Which excitation classes a density-matrix bound needs: methyl hydroperoxide (CH₃OOH), (8e, 8o)

The model geometry is Cs, with these bond lengths in Å: C–O1 1.40; O1–O2 1.43; C–H1, C–H2 1.09; C–H3 1.09; O2–H4 0.97. Angles: O2–O1–C 109°, H3–C–O1 104°, H1–C–O1 111°, H4–O2–O1 102°. Dihedrals: H1–C–O1–O2 61°, O2–O1–C–H3 180°, H4–O2–O1–C 180°. H is the Coulomb Hamiltonian of 8 electrons in the 8 natural orbitals of a ¹A′ CASSCF/def2-SVP solution, with 9 inner orbitals (7 a′, 2 a″) kept full. This finite model is defined by its integrals in double precision, and its lower bounds say nothing about the continuum.

Orbitals (Cs labels; main atomic weights):
1 (a′): σ(C–H); C 2s 39%, H1/H2 1s 31%
2 (a′): σ(O2–H4); O2 2p 43%, C 2p 19%, H4 1s 19%
3 (a″): σ(C–H1, C–H2); C 2p 54%, H1/H2 1s 45%
4 (a′): σ(C–H3, O2–H4); C 2p 37%, O2 2p 22%, H3 1s 20%
5 (a′): σ*(O2–H4); H4 1s 60%, O2 2p 22%
6 (a″): σ*(C–H1, C–H2); H1/H2 1s 52%, C 2p 37%, non-valence 10%
7 (a′): σ*(C–H3); C 2p 36%, H3 1s 31%, non-valence 10%
8 (a′): σ*(C–H); C 2s 38%, H1/H2 1s 29%

The determinant Φ with occupations |22220000⟩ lies at −189.6500 hartree. E is H's lowest singlet eigenvalue, in millihartree (mEh) from there, and −E will be called the correlation energy. If operators are sorted by whether each index is filled or empty in Φ, which classes tighten the lower bound?

Energy bounds are rounded outwards (lower ones down, upper ones up). The gaps and percentages that follow come from the printed numbers.

⟨H⟩ is linear in the one- and two-electron density matrices (the moments), so its minimum under conditions that every state obeys is a lower bound, here certified in interval arithmetic. The minimizing moments are called the optimum. With annihilators a, occupations n = a†a and their total N, ⟨B†B⟩ ≥ 0 for any linear combination B of monomials aa (D), a†a† (Q) or a†a (G). For aaa (T1) or a†aa (T2), the three-electron terms cancel in ⟨B†B + BB†⟩ ≥ 0. The moments are spin-invariant, and obey the sum rules ⟨X(N − 8)⟩ = ⟨XS_z⟩ = 0 for X = 1 or a†a.

Full CI (924 ¹A′ functions) gives a state Ψ with the leading weights |22220000⟩ 0.961, |12120101⟩ 0.0048, |21212000⟩ 0.0044, |20222000⟩ 0.0043, |22020200⟩ 0.0042, |12210011⟩ 0.0033 and occupations 1.984, 1.980, 1.979, 1.979, 0.021, 0.020, 0.020, 0.019. Ψ proves E ≤ −79.6645 and is numerically exact, so a lower bound's gap to that is its own slack. DQG gives E ≥ −83.37 in 0.3 s, a gap of 3.7055 mEh, or 4.7% of the correlation energy.

Write o for an annihilator on the filled orbitals 1, 2, 3 and 4, and v for one on the empty 5, 6, 7 and 8. The column Φ has ⟨B†B⟩, or ⟨B†B + BB†⟩, in Φ for a monomial B on distinct spin orbitals. Moments are uncertified. Barring one class of monomials from the B of DQG gives:
class | monomials | Φ | E ≥ without it | factor on the gap
oo (D) | C(8,2) = 28 | 1 | −84.63 | ×1.34
ov (D) | 8×8 = 64 | 0 | −83.54 | ×1.05
vv (D) | C(8,2) = 28 | 0 | −84.63 | ×1.34
o†o† (Q) | C(8,2) = 28 | 0 | −84.93 | ×1.42
o†v† (Q) | 8×8 = 64 | 0 | −83.47 | ×1.03
v†v† (Q) | C(8,2) = 28 | 1 | −84.93 | ×1.42
o†o (G) | 8×8 = 64 | 0 | −105.4 | ×6.95
o†v (G) | 8×8 = 64 | 0 | −246.8 | ×45.1
v†o (G) | 8×8 = 64 | 1 | −246.5 | ×45.0
v†v (G) | 8×8 = 64 | 0 | −112.4 | ×8.83

Without vv, the optimum violates D, for example on orbitals 1 [σ(C–H)] and 8 [σ*(C–H)]. Take B₁ = a₁↓a₁↑ and B₂ = a₈↓a₈↑.
rounded mean of | Ψ | optimum
B₁†B₁ = n₁↑n₁↓ | 0.9867 | 0.9872
B₂†B₂ = n₈↑n₈↓ | 0.0038 | 0.0001
B₁†B₂ = a†₁↑a†₁↓a₈↓a₈↑ | −0.0427 | −0.0545
In the last column the cross term's size exceeds the Cauchy–Schwarz limit √(0.9872×0.0001) = 0.0099. For B = B₁ + 12B₂, ⟨B†B⟩ = 0.9872 + 144×0.0001 − 24×0.0545 = −0.3064, against 0.5091 in Ψ.

Without o†o†, the optimum violates Q, for example on orbitals 3 [σ(C–H1, C–H2)], 4 [σ(C–H3, O2–H4)] and 6 [σ*(C–H1, C–H2)]. Take B₁ = a†₆↑a†₆↓, B₂ = a†₃↑a†₃↓ and B₃ = a†₄↑a†₄↓.
rounded mean of | Ψ | optimum
B₁†B₁ = (1−n₆↑)(1−n₆↓) = 1 − n₆↑ − n₆↓ + n₆↑n₆↓ | 0.9853 | 0.9861
B₂†B₂ = (1−n₃↑)(1−n₃↓) = 1 − n₃↑ − n₃↓ + n₃↑n₃↓ | 0.0059 | 0.0050
B₃†B₃ = (1−n₄↑)(1−n₄↓) = 1 − n₄↑ − n₄↓ + n₄↑n₄↓ | 0.0040 | 0.0037
B₁†B₂ = a₆↓a₆↑a†₃↑a†₃↓ = a†₃↑a†₃↓a₆↓a₆↑ | −0.0652 | −0.0796
B₁†B₃ = a₆↓a₆↑a†₄↑a†₄↓ = a†₄↑a†₄↓a₆↓a₆↑ | −0.0076 | −0.0139
B₂†B₃ = a₃↓a₃↑a†₄↑a†₄↓ = a†₄↑a†₄↓a₃↓a₃↑ | 0.0014 | −0.0050
For B = B₁ + 7B₂ + 5B₃, the last column gives ⟨B†B⟩ = 0.9861 + 49×0.0050 + 25×0.0037 − 14×0.0796 − 10×0.0139 − 70×0.0050 = −0.2798, against 0.4836 in Ψ.

Without o†v, the optimum violates G, for example on orbitals 1 [σ(C–H)], 3 [σ(C–H1, C–H2)], 6 [σ*(C–H1, C–H2)] and 8 [σ*(C–H)]. Take B₁ = a†₈↓a₁↓, B₂ = a†₆↓a₃↓ and B₃ = a†₃↑a₆↑.
rounded mean of | Ψ | optimum
B₁†B₁ = n₁↓(1−n₈↓) = n₁↓ − n₁↓n₈↓ | 0.988 | 0.963
B₂†B₂ = n₃↓(1−n₆↓) = n₃↓ − n₃↓n₆↓ | 0.987 | 0.963
B₃†B₃ = (1−n₃↑)n₆↑ = n₆↑ − n₃↑n₆↑ | 0.008 | 0.037
B₁†B₂ = a†₁↓a₈↓a†₆↓a₃↓ = −a†₁↓a†₆↓a₈↓a₃↓ | 0.006 | 0.000
B₁†B₃ = a†₁↓a₈↓a†₃↑a₆↑ = −a†₁↓a†₃↑a₈↓a₆↑ | −0.040 | −0.187
B₂†B₃ = a†₃↓a₆↓a†₃↑a₆↑ = a†₃↑a†₃↓a₆↓a₆↑ | −0.065 | −0.187
For B = B₁ + B₂ + 4B₃, the last column gives ⟨B†B⟩ = 0.963 + 0.963 + 16×0.037 + 2×0.000 − 8×0.187 − 8×0.187 = −0.474, against 1.275 in Ψ.

Now add one three-index class to DQG. An eigenvalue is the least value of a condition's mean square over B with coefficients of norm 1, here at the DQG optimum (– if above −10⁻⁵).
class | monomials | Φ | eigenvalue | E ≥ | gap closed
ooo (T1) | C(8,3) = 56 | 1 | – | −83.37 | 0%
oov (T1) | C(8,2)×8 = 224 | 0 | −0.0024 | −81.436 | 52%
ovv (T1) | 8×C(8,2) = 224 | 0 | −0.0027 | −81.388 | 53%
vvv (T1) | C(8,3) = 56 | 1 | – | −83.37 | 0%
o†oo (T2) | 8×C(8,2) = 224 | 0 | −0.0017 | −83.37 | 0%
o†ov (T2) | 8×8×8 = 512 | 0 | −0.0028 | −81.307 | 56%
o†vv (T2) | 8×C(8,2) = 224 | 1 | – | −83.37 | 0%
v†oo (T2) | 8×C(8,2) = 224 | 1 | – | −83.37 | 0%
v†ov (T2) | 8×8×8 = 512 | 0 | −0.0022 | −81.098 | 61%
v†vv (T2) | 8×C(8,2) = 224 | 0 | −0.00066 | −83.36 | 0.3%

Within v†ov, the DQG optimum violates T2, for example on orbitals 3 [σ(C–H1, C–H2)], 5 [σ*(O2–H4)] and 6 [σ*(C–H1, C–H2)]. For B = a†₅↓a₆↑a₃↑ (braces are anticommutators), {B†, B} = n₃↑(1−n₅↓)n₆↑ + (1−n₃↑)n₅↓(1−n₆↑) = n₅↓ − n₃↑n₅↓ + n₃↑n₆↑ − n₅↓n₆↑ has the mean 0.0019 in Ψ, but −0.0007 in that optimum. Alone, this inequality gains next to nothing.

Two classes in the same B also bring their cross terms. The best six of the 21 pairs within T1 or T2:
pair | their separate shares | E ≥ | gap closed
o†ov with v†oo | 56% and 0% | −80.549 | 76%
ooo with ovv | 0% and 53% | −80.645 | 74%
o†oo with v†ov | 0% and 61% | −80.647 | 73%
oov with vvv | 52% and 0% | −80.676 | 73%
o†ov with v†vv | 56% and 0.3% | −80.716 | 72%
o†ov with v†ov | 56% and 61% | −80.720 | 72%

Across o†ov and v†oo, the DQG optimum violates T2, for example on orbitals 1 [σ(C–H)], 2 [σ(O2–H4)], 4 [σ(C–H3, O2–H4)] and 5 [σ*(O2–H4)]. Take B₁ = a†₅↓a₂↑a₁↑, B₂ = a†₅↓a₄↑a₁↑ and B₃ = a†₂↓a₅↑a₁↑.
rounded mean of | Ψ | DQG
{B₁†, B₁} = n₁↑n₂↑(1−n₅↓) + (1−n₁↑)(1−n₂↑)n₅↓ = n₅↓ + n₁↑n₂↑ − n₁↑n₅↓ − n₂↑n₅↓ | 0.9787 | 0.9870
{B₂†, B₂} = n₁↑n₄↑(1−n₅↓) + (1−n₁↑)(1−n₄↑)n₅↓ | 0.9749 | 0.9815
{B₃†, B₃} = n₁↑(1−n₂↓)n₅↑ + (1−n₁↑)n₂↓(1−n₅↑) | 0.0138 | 0.0058
{B₁†, B₂} = [n₁↑(1−n₅↓) − (1−n₁↑)n₅↓]a†₂↑a₄↑ = (n₁↑ − n₅↓)a†₂↑a₄↑ | 0.0047 | 0.0067
{B₁†, B₃} = −[n₁↑ + (1−n₁↑)]a†₂↑a†₂↓a₅↓a₅↑ = −a†₂↑a†₂↓a₅↓a₅↑ | 0.0660 | 0.0665
{B₂†, B₃} = [n₁↑ + (1−n₁↑)]a†₂↓a†₄↑a₅↓a₅↑ = a†₂↓a†₄↑a₅↓a₅↑ | 0.0471 | 0.0464
For B = B₁ + B₂ − 16B₃, the last column gives ⟨B†B + BB†⟩ = 0.9870 + 0.9815 + 256×0.0058 + 2×0.0067 − 32×0.0665 − 32×0.0464 = −0.1461, against 1.8766 in Ψ. Alone, this 3×3 block gains next to nothing.

Across ooo and ovv, the DQG optimum violates T1, for example on orbitals 1 [σ(C–H)], 3 [σ(C–H1, C–H2)] and 6 [σ*(C–H1, C–H2)]. Take B₁ = a₃↑a₁↓a₁↑ and B₂ = a₆↓a₆↑a₃↑.
rounded mean of | Ψ | DQG
{B₁†, B₁} = n₁↑n₁↓n₃↑ + (1−n₁↑)(1−n₁↓)(1−n₃↑) = 1 − n₁↑ − n₁↓ − n₃↑ + n₁↑n₁↓ + n₁↑n₃↑ + n₁↓n₃↑ | 0.97893 | 0.98050
{B₂†, B₂} = n₃↑n₆↑n₆↓ + (1−n₃↑)(1−n₆↑)(1−n₆↓) | 0.00212 | 0.00092
{B₁†, B₂} = [n₃↑ + (1−n₃↑)]a†₁↑a†₁↓a₆↓a₆↑ = a†₁↑a†₁↓a₆↓a₆↑ | −0.01899 | −0.03460
In the last column the cross term's size exceeds the Cauchy–Schwarz limit √(0.98050×0.00092) = 0.03003. For B = B₁ + 22B₂, ⟨B†B + BB†⟩ = 0.98050 + 484×0.00092 − 44×0.03460 = −0.09662, against 1.16945 in Ψ. Alone, this 2×2 block gains next to nothing.

From the best pair, classes are added according to the eigenvalue that they expose at the last optimum.
added | eigenvalue | spin-adapted operators | E ≥ | gap over −E | DQG gap closed | seconds
o†ov, v†oo | −0.0043 | 280 | −80.549 | 1.1% | 76% | 0.8
v†ov | −0.00064 | 472 | −80.319 | 0.82% | 82% | 1.9
v†vv | −0.00043 | 560 | −79.880 | 0.27% | 94% | 2.8
o†oo | −0.00007 | 648 | −79.7801 | 0.15% | 97% | 4.4
o†vv | −0.00002 | 736 | −79.7417 | 0.097% | 98% | 6.3
ooo, oov, ovv, vvv | not calculated | 960 | −79.7417 | 0.097% | 98% | 5.5

With 29% of the operators, o†ov and v†oo bring 78% of what all of T1 and T2 bring.